Critical couplings of the well (e^(−r) − e^(−2r))/r, from Birman–Schwinger traces

In the continuum in three dimensions, H = −∇² − g v(r) (ħ = 1, mass ½), with v(r) = (e^(−r) − e^(−2r))/r. Bound states with ℓ = 3 appear at couplings g₁ < g₂ < …. Bound the first two from the sums Tₙ = Σⱼ gⱼ⁻ⁿ, then repeat for ℓ = 4 and for ℓ = 5.

Bounds are rounded outwards (lower ones down, upper ones up). Percentages come from the printed numbers.

At zero energy the radial function is r³f, with f″ + 8f′/r = −g v f and f(0) = 1. It decays when the Jost function D(g) = f(∞) vanishes. Expanding f = Σ(−g)ⁿfₙ gives f₀ = 1 and fₙ₊₁(r) = ∫₀^r s v(s) [1 − (s/r)⁷] fₙ(s) ds/7, and these nested integrals were enclosed with piecewise Taylor polynomials in 0.5 s. With D = Σ(−g)ⁿdₙ:

d₁ = ∫ r v dr/7 = 1/14 ≈ 0.07142857
d₂ ≈ 0.002292431, d₃ ≈ 0.00004440925, d₄ ≈ 5.882307×10⁻⁷, d₅ ≈ 5.718222×10⁻⁹, d₆ ≈ 4.273558×10⁻¹¹

Decimals are shown rounded, and later steps use unrounded values. D is the determinant Π(1 − g/gⱼ) of a positive kernel, so T₁ = d₁, T₂ = d₁T₁ − 2d₂, and so on by Newton's identities:

T₂ ≈ 0.005102041 − 0.004584862 ≈ 0.0005171790
T₃ ≈ 0.000036941354 − 0.000163745067 + 0.000133227760 ≈ 6.424047×10⁻⁶
T₄ ≈ 4.5886050×10⁻⁷ − 1.18559703×10⁻⁶ + 3.17208952×10⁻⁶ − 2.35292275×10⁻⁶ ≈ 9.243024×10⁻⁸
T₅ ≈ 1.417637×10⁻⁹, T₆ ≈ 2.246735×10⁻¹¹

Positivity means Tₙ^(−1/n) < g₁ < Tₙ₋₁/Tₙ. By Bonferroni's inequalities, the first zero of D cut off at order n is a lower bound for odd n and an upper one for even n. A validated node count gives 60.262 < g₁ < 60.263, and brackets give each printed bound's relative error, from the middle of that interval.

n | Tₙ^(−1/n) | Tₙ₋₁/Tₙ | zero at order n
1 | 14.0 (77%) | none | 14.0 (77%)
2 | 43.9 (27%) | 138.2 (129%) | none
3 | 53.7 (11%) | 80.6 (34%) | 23.7 (61%)
4 | 57.3 (4.9%) | 69.6 (15%) | none
5 | 58.8 (2.4%) | 65.3 (8.4%) | 34.1 (43%)
6 | 59.53 (1.2%) | 63.1 (4.7%) | none

Four traces also define a 2×2 Ritz problem, (T₁ − gT₂)(T₃ − gT₄) = (T₂ − gT₃)², or g² − 501.9100g + 29288.19 = 0. Its roots G₁ ≈ 67.406 and G₂ ≈ 434.50 give g₁ ≤ 67.5, 1.3 times closer than T₃/T₄, and g₂ ≤ 435. Taking G₂⁻⁴ ≈ 2.81×10⁻¹¹ out of T₄ raises that trace's bound from 57.3517 to g₁ ≥ 57.3560, which removes 0.15% of its error. Taking G₁⁻⁴ ≈ 4.8440×10⁻⁸ out of T₄ gives g₂ ≥ 69.0, which is 27% below the node count's g₂ ≈ 94.404.

For ℓ = 4, the kernel is [1 − (s/r)⁹]/9:
d₁ = ∫ r v dr/9 = 1/18 ≈ 0.05555556
d₂ ≈ 0.001420714, d₃ ≈ 0.00002239558, d₄ ≈ 2.458322×10⁻⁷
T₂ ≈ 0.003086420 − 0.002841428 ≈ 0.0002449920
T₃ ≈ 0.000013610669 − 0.000078928547 + 0.000067186751 ≈ 1.868873×10⁻⁶
T₄ ≈ 1.0382627×10⁻⁷ − 3.4806360×10⁻⁷ + 1.24419909×10⁻⁶ − 9.8332891×10⁻⁷ ≈ 1.663285×10⁻⁸
Then g² − 800.6941g + 75236.86 = 0, so 88.0 ≤ g₁ ≤ 108.8 and, from T₄, 101 ≤ g₂ ≤ 692.

For ℓ = 5, the kernel is [1 − (s/r)¹¹]/11:
d₁ = ∫ r v dr/11 = 1/22 ≈ 0.04545455
d₂ ≈ 0.0009657286, d₃ ≈ 0.00001282302, d₄ ≈ 1.200371×10⁻⁷
T₂ ≈ 0.0020661157 − 0.0019314571 ≈ 0.0001346586
T₃ ≈ 6.1208436×10⁻⁶ − 0.0000438967533 + 0.0000384690652 ≈ 6.931555×10⁻⁷
T₄ ≈ 3.1507067×10⁻⁸ − 1.30043618×10⁻⁷ + 5.82864624×10⁻⁷ − 4.80148366×10⁻⁷ ≈ 4.179707×10⁻⁹
Then g² − 1173.349g + 162369.0 = 0, so 124 ≤ g₁ ≤ 161 and, from T₄, 139 ≤ g₂ ≤ 1014.

In these two cases node counts give g₁ ≈ 94.693 and 136.80, and g₂ ≈ 136.20 and 185.68, so g₂/g₁ goes from 1.57 to 1.44 and 1.36. Bargmann's 1/T₁ now falls short of g₁ by 81% and 84%, and T₂^(−1/2) by 33% and 37%. These intervals don't order the second ℓ = 3 level and the first ℓ = 5 level, which the node count puts at g ≈ 94.404 and 136.80.